The Hartree–Fock weight in H₂CSH⁺, from energy moments

H₂CSH⁺ has a symmetric H₂C–S unit in the yz plane, with z pointing from C to S, and H′ turned about z by τ from the +y side. It has C–H = 1.10 Å, C–S = 1.63 Å, S–H′ = 1.37 Å, ∠HCS = 121°, ∠CSH′ = 99° and τ = 0°. Ĥ is the Coulomb Hamiltonian of 8 electrons (16 more are frozen) in 8 orbitals: 8a′² 9a′² 10a′² 2a″² of Hartree–Fock (RHF) in cc-pVDZ, and the lowest 4 of the 5 virtual combinations closest to the STO-3G space. Its rounded integrals define a finite-basis problem, not the continuum one. Energies are in mEh, with totals counted from E(RHF) = −436.834 Eh. The Fock levels are 8a′ −928 (46% on C), 9a′ −864 (41% on C), 10a′ −750 (68% on S), 2a″ −703 (72% on S), 3a″ −133 (72% on C), 11a′ 98 (46% on H′), 12a′ 212 (44% on S) and 13a′ 335 (48% on H). Percentages are uncertified weights of orbitals on sets of like atoms and, below, of vectors in excitations i → a of the RHF determinant (only the largest are listed).

ψ is the lowest of 924 ¹A′ states (in Cs), with energy E₀. Bound w = |⟨Φ|ψ⟩|², for the RHF determinant Φ, from its Lanczos coefficients a_k (diagonal) and b_k, which encode its energy moments, and a sharp floor under the second level. Bounds are rounded outwards. Widths are taken from the printed bounds; other table entries, intermediate steps and diagnostics use unrounded values.

As exceptions, (V/D)², the share of the variance and the share of the slack come from the printed numbers.

The second ¹A′ level (82% 2a″ → 3a″), rounded down, is β = 263. A verified Cholesky factorization of Ĥ − β plus a rank-one term proves that only ψ lies below it (this step needs the whole matrix, and is not timed below). So w is Φ's whole weight below 263. These are the heaviest excitations in ψ, each with the norm V and mean energy D of its part of ĤΦ, and the first-order weight (V/D)² (all uncertified):
excitation | coupling V | energy D | (V/D)² | weight in ψ
2a″² → 3a″² | 107 | 705 | 0.023 | 0.020
2a″ → 3a″ | 0 | – | 0 | 0.0062
9a′ 2a″ → 3a″ 12a′ | 100 | 1121 | 0.0080 | 0.0056
10a′² → 11a′² | 60 | 1168 | 0.0026 | 0.0028
10a′ 2a″ → 3a″ 12a′ | 60 | 1092 | 0.0030 | 0.0022

Their V² make up 43% of the variance, b₁² = 259.26². With a₁ = 0, Cantelli's inequality gives w ≥ 263²/(263² + 259.26²) ≈ 0.507. Next, a₂ = 1381.83, so the Ritz values are 690.915 ∓ √(690.915² + 259.26²) = −47.04 and 1428.87. As E₀ is below the first, averaging (Ĥ − 1428.87)² in Φ gives w ≤ (259.26² + 1428.87²)/1475.91² ≈ 0.969 (Gauss). For the other side, the pivots of the Lanczos matrix minus β start from d₁ = −263, with d₂ = 1381.83 − 263 + 259.26²/263 = 1374.4. Closing the chain with a* = β + b₂²/d₂ = 263 + 528.88²/1374.4 = 466.5 makes β an eigenvalue, with the levels −71.9, 263 and 1657.3 (Gauss–Radau) and the lowest eigenvector (1, −0.2775, 0.2726). No spectrum with these moments has less weight below β (Chebyshev–Markov–Stieltjes), so w ≥ 1/(1 + 0.2775² + 0.2726²) ≈ 0.868.

Repeating this for 10 steps (3 ms to find a_k and b_k), the lowest levels also enclose E₀ (Lehmann, Ritz). The last column uses the uncertified w = 0.94458:
k | a_k | b_k | d_k | a* | E₀ ≥ | E₀ ≤ | w ≥ | w ≤ | width/(1 − w)
1 | 0 | 259 | −263 | 7 | −255.6 | 0 | 0.507 | 1 | 8.9
2 | 1382 | 529 | 1374 | 467 | −72.0 | −47.0 | 0.868 | 0.969 | 1.8
3 | 1947 | 985 | 1480 | 918 | −57.8 | −51.9 | 0.928 | 0.959 | 0.56
4 | 2066 | 1175 | 1148 | 1466 | −55.8 | −53.5 | 0.939 | 0.954 | 0.27
5 | 2695 | 1349 | 1230 | 1744 | −55.23 | −54.35 | 0.9428 | 0.9498 | 0.13
6 | 2973 | 1574 | 1229 | 2279 | −55.09 | −54.70 | 0.9439 | 0.9474 | 0.063
7 | 3649 | 1714 | 1371 | 2406 | −55.04 | −54.87 | 0.9443 | 0.9460 | 0.031
8 | 3691 | 1647 | 1285 | 2375 | −55.013 | −54.952 | 0.94451 | 0.94522 | 0.013
9 | 3293 | 1430 | 918 | 2491 | −55.008 | −54.988 | 0.94456 | 0.94482 | 0.0047
10 | 3237 | 1275 | 746 | 2442 | −55.0067 | −55.0017 | 0.944578 | 0.944648 | 0.0013

At k = 3, 53% of the slack is in the lower bound, whose spectrum puts 0.041 at 263. The true second level has 0.014, and the heaviest excited levels have 0.014 at 263 (82% 2a″ → 3a″), 0.0049 at 629 (62% 2a″² → 3a″²) and 0.0025 at 1016 (36% 9a′ 2a″ → 3a″ 12a′), uncertified. Lowering β to 104 or 9 would leave w ≥ 0.863 or 0.581. Knowing E₀ = −55.01 would give Eckart's w ≥ 263/318.01 ≈ 0.827, and Gordon's w ≤ 1/(1 + (55.01/259.26)²) ≈ 0.957, and then [0.933, 0.951] at k = 2, [0.9424, 0.9468] at k = 3 and [0.9439, 0.9455] at k = 4.

Varying C–S, with new orbitals each time:
C–S | b₁ | a₂ | b₂ | β | w ≥ (Cantelli) | w at k = 2 | w later | heaviest excitation
1.40 Å | 255 | 1468 | 535 | 403 | 0.714 | [0.923, 0.973] | [0.9546, 0.9597] at k = 4 | 2.0% 2a″² → 3a″²
1.63 Å | 259 | 1382 | 529 | 263 | 0.507 | [0.868, 0.969] | [0.9439, 0.9474] at k = 6 | 2.0% 2a″² → 3a″²
1.90 Å | 255 | 1227 | 521 | 143 | 0.239 | [0.730, 0.962] | [0.9029, 0.9062] at k = 8 | 2.8% 2a″ → 3a″
2.20 Å | 226 | 1071 | 495 | 55 | 0.056 | [0.469, 0.961] | [0.8049, 0.8092] at k = 10 | 8.3% 2a″ → 3a″
2.60 Å | 199 | 1033 | 486 | −3 | none | [0.102, 0.967] | [0.7148, 0.7186] at k = 14 | 11% 2a″ → 3a″

So w falls at each step from 1.40 Å to 2.60 Å.